Is there a gap in a qubit chain with the moves 001 ↔ 100 and 011 ↔ 110?

Each site of an infinite chain has the states |0⟩, |1⟩, and H = Σhᵢ, where hᵢ acts on 3 consecutive sites as P₁ + P₂ + P₃, with orthogonal projectors on
P₁: 2|001⟩ − |100⟩
P₂: 2|011⟩ − 3|110⟩
P₃: |010⟩
Bound Δ, the infimum of the positive spectrum over all finite defects and domain walls between zero-energy states.

All bounds are rounded outwards (lower ones down, upper ones up). The percentage width comes from the printed bounds, as does the percentage after “at least”, which is rounded down.

The moves conserve the count N(1). Up to period 3, the repeating patterns on which no term acts are 0 and 1.

Upper bounds. H maps a finite defect in such patterns only to other shapes and positions of it, and any positive level among these is at least Δ (z is the Bloch phase per step, tried at ±1). A search of hundreds of defects for low levels gave these examples:
- …000 1 000… only hops, in steps of 2. On it 5H = 10 − 2z − 2z⁻¹. At z = 1 this is 6/5.
- …111 0 111… only hops, in steps of 2. On it 13H = 13 − 6z − 6z⁻¹. At z = 1 this is 1/13.

On 4 sites, h₁+h₂ splits the strings on which it acts into connected classes:
0001 0100: [[4,−2], [−2,6]]/5, characteristic polynomial 5x² − 10x + 4, eigenvalues (5 − √5)/5, (5 + √5)/5
0010 1000: [[9,−2], [−2,1]]/5, characteristic polynomial 5x² − 10x + 1, eigenvalues (5 − 2√5)/5, (5 + 2√5)/5
0011 0110 1001 1100: [[72,−30,−26,0], [−30,65,0,−30], [−26,0,65,−26], [0,−30,−26,58]]/65, characteristic polynomial (x − 1)²(4225x² − 8450x + 1024), eigenvalues (65 − √3201)/65, 1 (×2), (65 + √3201)/65
0101 (and 1 more with this spectrum): 1
0111 1101 (and 1 more with this spectrum): [[4,−6], [−6,9]]/13, eigenvalues 0, 1

On 5 sites, h₁+h₂+h₃ has these classes:
00001 00100 10000: [[4,−2,0], [−2,10,−2], [0,−2,1]]/5, characteristic polynomial 25x³ − 75x² + 46x − 4, eigenvalues 0.104, 0.701, 2.19
00010 01000: [[9,−2], [−2,6]]/5, eigenvalues 1, 2
00011 00110 01001 01100 10010 11000: [[72,−30,−26,0,0,0], [−30,117,0,−30,−26,0], [−26,0,130,−26,0,0], [0,−30,−26,78,0,−30], [0,−26,0,0,130,−26], [0,0,0,−30,−26,58]]/65, eigenvalues 0.308, 0.799, 1.36, 1.69, …
00101 10001 10100: [[9,−2,0], [−2,5,−2], [0,−2,6]]/5, eigenvalues 3/5, 7/5, 2
00111 01101 10011 10110 11001 11100: [[72,−30,−26,0,0,0], [−30,65,0,0,−30,0], [−26,0,85,−30,−26,0], [0,0,−30,65,0,−30], [0,−30,−26,0,110,−26], [0,0,0,−30,−26,58]]/65, characteristic polynomial (13x − 7)(x − 1)(13x − 19)(4225x³ − 16900x² + 17248x − 2048), eigenvalues 0.136, 7/13, 1, 19/13, …
01010: 2
01011 01110 11010: [[17,−6,0], [−6,13,−6], [0,−6,22]]/13, eigenvalues 7/13, 19/13, 2
01111 11011 11110: [[4,−6,0], [−6,13,−6], [0,−6,9]]/13, eigenvalues 0, 7/13, 19/13
10101: 1
10111 11101: [[4,−6], [−6,9]]/13, eigenvalues 0, 1

Lower bounds. Let εₘ be the least nonzero level of m consecutive terms with open ends. Terms more than 2 apart commute, so their products are ≥ 0, and ‖h‖ ≤ 1. Squaring the block and adding its translates, as Knabe did, then gives Δ ≥ (mεₘ − 2²)/(m − 2), which no length below makes positive. More flexibly, a semidefinite program makes Σᵢⱼhᵢhⱼ/(m − |i − j|) − γΣhᵢ/m + Y⊗1 − 1⊗Y ≥ 0 on the block, where Y acts on the excited states of m − 1 terms, within each class of strings that they connect. Over all translates Y cancels and only distant products are missing, so H² ≥ γH and Δ ≥ γ.
m | largest matrix | εₘ ≥ | in the class of | unknowns in Y | γ | seconds
3 | 6 | 0.1039 | 00001 | 20 | fails (≈ −0.0039) | 0.03
4 | 9 | 0.1108 | 000010 | 69 | 0.0769230 | 0.09
5 | 18 | 0.1107 | 0000001 | – | not run | 0.02
6 | 36 | 0.1110 | 00000010 | – | not run | 0.03
7 | 60 | 0.1110 | 000000001 | – | not run | 0.05
8 | 100 | 0.1111 | 0000000010 | – | not run | 0.1
9 | 200 | 0.1111 | 00000000001 | – | not run | 0.2

What mattered at m = 4. Each version of that inequality is limited by a worst block state (uncertified), whose products at distance 0, 1, … add up to about the best γ, in units of its energy. With Y = 0 it has 54, 41, 4, 1% of its energy on successive terms, whereas Y forces equal shares.
version | % of its energy in the leading parts of h | products by distance | γ
Y = 0 | P₁: 57, P₃: 43 | 1.000, −1.030, −0.222, ≈0 | none
no products beyond distance 2 | P₂: 100 | 1.0000, ≈0, −0.9231 | 0.0769230
full | P₂: 100 | 1.0000, ≈0, −0.9231, ≈0 | 0.0769230

So 0.0769230 ≤ Δ ≤ 1/13, a width of under 0.001% of the upper bound. The level ε₉ exceeds Δ by at least 44%.